Three different atoms in a one-dimensional trap

Atoms A, B and C of masses 1, 2 and 3 move on a continuous line, each in a harmonic trap with ħ = ω = 1. Pairs repel by gδ(x − x′), with g(AB) = 1, g(AC) = 2 and g(BC) = 5. E is the lowest level of even parity of the internal motion, without the centre of mass's ½.

Bounds are rounded outwards (lower ones down, upper ones up). Gaps come from the printed numbers.

In mass-scaled coordinates this is a plane oscillator, where a pair of reduced mass μ makes a δ line of strength γ = g√μ: 1√(2/3) = 0.81650 for AB, 2√(3/4) = 1.7321 for AC and 5√(6/5) = 5.4772 for BC. Each ordering fills a wedge of angle φ, with cos²φ = (2/3) × (3/4)/1² = 1/2 (45.00°) for BAC, cos²φ = (2/3) × (6/5)/2² = 1/5 (63.43°) for ABC and cos²φ = (3/4) × (6/5)/3² = 1/10 (71.57°) for ACB. Free levels are 1, 3, 3, 3, 5, 5, 5, 5, …, and hard cores on all three pairs give 1 + 180°/71.57° in ACB, so 1 ≤ E ≤ 3.516.

In the free state with (0, 0) quanta along and across AB, √π V = 0.81650 + 1.7321 + 5.4772 ≈ 8.026, so first order estimates 1 + 8.026/√π = 5.528, beyond even the hard-core value.

Weinstein weakens each line by letting it act on only n Hermite modes. With G their free resolvent, each negative eigenvalue of 1/γ + G(ε) is a level lifted above ε. Take ε = 2.24 and the mode exp(−x²/2), which leaves 1.74 for the motion across. On one line G = Γ(−0.62)/2Γ(−0.12) = 0.2085. Between lines √π G = Σⱼ C(2j, j) 4⁻ʲ cos²ʲφ/(2j + 1 − ε):
AB and AC: −1/1.24 + (1/4)/0.76 + (3/32)/2.76 + (5/128)/4.76 + (35/2048)/6.76 + …, so the whole series gives G = −0.2434
AB and BC: −1/1.24 + (1/10)/0.76 + (3/200)/2.76 + (1/400)/4.76 + (7/16000)/6.76 + …, so G = −0.3774
AC and BC: −1/1.24 + (1/20)/0.76 + (3/800)/2.76 + (1/3200)/4.76 + 2.73×10⁻⁵/6.76 + …, so G = −0.4171.
On AB, AC and BC, 1/γ + G = [[1.2247 + 0.2085, −0.2434, −0.3774], [−0.2434, 0.5774 + 0.2085, −0.4171], [−0.3774, −0.4171, 0.1826 + 0.2085]], with eigenvalues −0.012, 1.05 and 1.57. Of one free level under 2.24, none can stay, so E ≥ 2.24. At 2.29, [[1.479, −0.212, −0.354], [−0.212, 0.832, −0.397], [−0.354, −0.397, 0.437]] lifts zero of one, too few.

Rayleigh–Ritz with polynomials in each wedge's polar coordinates gives upper bounds. Gaps are relative to the shift from 1, about 1.64.
n | trial functions | lower | upper | gap | time
1 | 7 | 2.24 | 2.72 | 29% | 90 ms
2 | 19 | 2.600 | 2.638 | 2.3% | 0.11 s
4 | 61 | 2.6307 | 2.6368 | 0.37% | 0.13 s
8 | 127 | 2.6353 | 2.6368 | 0.091% | 0.19 s
16 | 271 | 2.63634 | 2.63677 | 0.026% | 0.38 s
32 | 433 | 2.63663 | 2.63677 | 0.0085% | 0.81 s
So 2.63663 ≤ E ≤ 2.63677. Eight modes give 2.277 without AB (whose trial ⟨V⟩ is 0.234), 2.081 without AC (whose trial ⟨V⟩ is 0.259) and 1.790 without BC (whose trial ⟨V⟩ is 0.167).

The same methods enclose the other low levels of this symmetry.
level | free | bounds (lower at n = 8) | all cores hard
second | 3 | [3.281148, 3.281151] | 1 + 180°/63.43° ≈ 3.838 in ABC
third | 3 | [4.027144, 4.027184] | 1 + 180°/45.00° ≈ 5.000 in BAC
fourth | 3 | [4.5034, 4.5079] | 3 + 180°/71.57° ≈ 5.515 in ACB
fifth | 5 | [5.250163, 5.250172] | 3 + 180°/63.43° ≈ 5.838 in ABC
sixth | 5 | [5.519305, 5.519306] | 1 + 360°/71.57° ≈ 6.030 in ACB

Scaling all couplings:
g(AB), g(AC), g(BC) | lower at n = 16 | upper
0.1, 0.2, 0.5 | 1.383800 | 1.383820
0.5, 1, 2.5 | 2.18260 | 2.18292
2, 4, 10 | 3.06504 | 3.06535
10, 20, 50 | 3.455678 | 3.455711